A sum of squares for free fermions on a graph of seven sites and seven bonds

The c are fermion operators, and n = c†c. There are N particles. Enclose the lowest eigenvalue E₀ of
  H = n₅ + n₇ − (c†₁c₂ + 3c†₂c₃ + 3c†₂c₄ + c†₃c₅ + c†₄c₅ + c†₅c₆ + c†₆c₇ + h.c.); N = 5

Bounds are rounded outwards (lower ones down, upper ones up). Unless stated otherwise, percentages come from the rounded numbers as printed.

The aim is to write the energy as a constant plus squares A†A, whose means cannot be negative. H is unchanged by complex conjugation and the site permutation (3 4). Average the ground state over the group that these generate, and write ≃ between operators that then have equal means. Then H ≃ n₅ + n₇ − 2c†₁c₂ − 12c†₂c₃ − 4c†₃c₅ − 2c†₅c₆ − 2c†₆c₇. Take
  A₁ = c₅ − c₆ + c₇
    A₁†A₁ = n₅ + n₆ + n₇ − (c†₅c₆ − c†₅c₇ + c†₆c₇ + h.c.) ≃ n₅ + n₆ + n₇ − 2c†₅c₆ + 2c†₅c₇ − 2c†₆c₇
  A₂ = c₁ − 5c₂ + 4c₃ + 4c₄ − 2c₅
    A₂†A₂ = n₁ + 25n₂ + 16n₃ + 16n₄ + 4n₅ − (5c†₁c₂ − 4c†₁c₃ − 4c†₁c₄ + 2c†₁c₅ + 20c†₂c₃ + 20c†₂c₄ − 10c†₂c₅ − 16c†₃c₄ + 8c†₃c₅ + 8c†₄c₅ + h.c.) ≃ n₁ + 25n₂ + 32n₃ + 4n₅ − 10c†₁c₂ + 16c†₁c₃ − 4c†₁c₅ − 80c†₂c₃ + 20c†₂c₅ + 32c†₃c₄ − 32c†₃c₅
  A₃ = c†₅ + 2c†₆ + c†₇
    A₃†A₃ = 6 − n₅ − 4n₆ − n₇ − (2c†₅c₆ + c†₅c₇ + 2c†₆c₇ + h.c.) ≃ 6 − n₅ − 4n₆ − n₇ − 4c†₅c₆ − 2c†₅c₇ − 4c†₆c₇
  A₄ = 9c†₁ + 3c†₂ − 2c†₅
    A₄†A₄ = 94 − 81n₁ − 9n₂ − 4n₅ − (27c†₁c₂ − 18c†₁c₅ − 6c†₂c₅ + h.c.) ≃ 94 − 81n₁ − 9n₂ − 4n₅ − 54c†₁c₂ + 36c†₁c₅ + 12c†₂c₅
  A₅ = c†₁ + 7c†₂ + 7c†₃ + 3c†₄ + 2c†₅
    A₅†A₅ = 112 − n₁ − 49n₂ − 49n₃ − 9n₄ − 4n₅ − (7c†₁c₂ + 7c†₁c₃ + 3c†₁c₄ + 2c†₁c₅ + 49c†₂c₃ + 21c†₂c₄ + 14c†₂c₅ + 21c†₃c₄ + 14c†₃c₅ + 6c†₄c₅ + h.c.) ≃ 112 − n₁ − 49n₂ − 58n₃ − 4n₅ − 14c†₁c₂ − 20c†₁c₃ − 4c†₁c₅ − 140c†₂c₃ − 28c†₂c₅ − 42c†₃c₄ − 40c†₃c₅
  (Σn − 5) ≃ −5 + n₁ + n₂ + 2n₃ + n₅ + n₆ + n₇, whose mean is 0
Let W = 26A₁†A₁ + 5A₂†A₂ + 26A₃†A₃ + A₄†A₄ + 4A₅†A₅ + 80(Σn − 5), and compare it with the energy term by term:
operator | coefficient in W | in 80H
c†₁c₂ | 5·(−10) − 54 + 4·(−14) = −160 | −160
c†₂c₃ | 5·(−80) + 4·(−140) = −960 | −960
c†₃c₅ | 5·(−32) + 4·(−40) = −320 | −320
c†₅c₆ | 26·(−2) + 26·(−4) = −156 | −160
c†₆c₇ | 26·(−2) + 26·(−4) = −156 | −160
n₅ | 26 + 5·4 + 26·(−1) − 4 + 4·(−4) + 80 = 80 | 80
n₇ | 26 + 26·(−1) + 80 = 80 | 80
c†₅c₇ | 26·2 + 26·(−2) = 0 | 0
n₆ | 26 + 26·(−4) + 80 = 2 | 0
n₁ | 5 − 81 + 4·(−1) + 80 = 0 | 0
c†₁c₃ | 5·16 + 4·(−20) = 0 | 0
c†₁c₅ | 5·(−4) + 36 + 4·(−4) = 0 | 0
n₂ | 5·25 − 9 + 4·(−49) + 80 = 0 | 0
c†₂c₅ | 5·20 + 12 + 4·(−28) = 0 | 0
n₃ | 5·32 + 4·(−58) + 80·2 = 88 | 0
c†₃c₄ | 5·32 + 4·(−42) = −8 | 0
1 | 26·6 + 94 + 4·112 + 80·(−5) = 298 | 0
So 80H ≃ W − 298 − 88n₃ − 2n₆ + 8c†₃c₄ − 4c†₅c₆ − 4c†₆c₇. As ⟨W⟩ ≥ 0 and products of n's have means in [0, 1] and the other terms in [−½, ½], E₀ ≥ (−298 − 88 − 2 − 4 − 2 − 2)/80 = −4.95.

For an upper bound, take the product (unnormalized; a ket lists its sites' occupations, and its own creation operators stand in the order of those sites):
  |1⟩ on site 1
  3|111010⟩ + 2|111001⟩ + 5|110110⟩ + 5|110101⟩ + 4|110011⟩ − 5|101110⟩ − 5|101101⟩ − 4|101011⟩ − 7|011110⟩ − 7|011101⟩ − 6|011011⟩ on sites 2, 3, 4, 5, 6 and 7, with ⟨c†₂c₃⟩ = ⟨c†₂c₄⟩ = 94/279, ⟨c†₃c₅⟩ = ⟨c†₄c₅⟩ = 25/279, ⟨c†₅c₆⟩ = 82/279, ⟨c†₆c₇⟩ = 35/93, ⟨n₅⟩ = 22/31, ⟨n₇⟩ = 19/31
The blocks are created one after another. Between two of them, hopping has mean 0, and densities are independent. This gives −12·(94/279) − 4·(25/279) − 2·(82/279) − 2·(35/93) = −178/31 from the hopping and 22/31 + 19/31 = 41/31 from the site terms. So ⟨H⟩ = −137/31 ≤ −4.4193.

Hence −4.95 ≤ E₀ ≤ −4.4193, a gap of 9.2% of the energy that the trial state gains by hopping (5.742). Numerically (uncertified) E₀ ≈ −4.5904, so the lower bound has 68% of the slack. Of the unrounded lower bound's slack in the ground state, in shares rounded to add up, the squares in turn hold 4%, 4%, 3%, 2%, 1%, and the leftover terms 86%.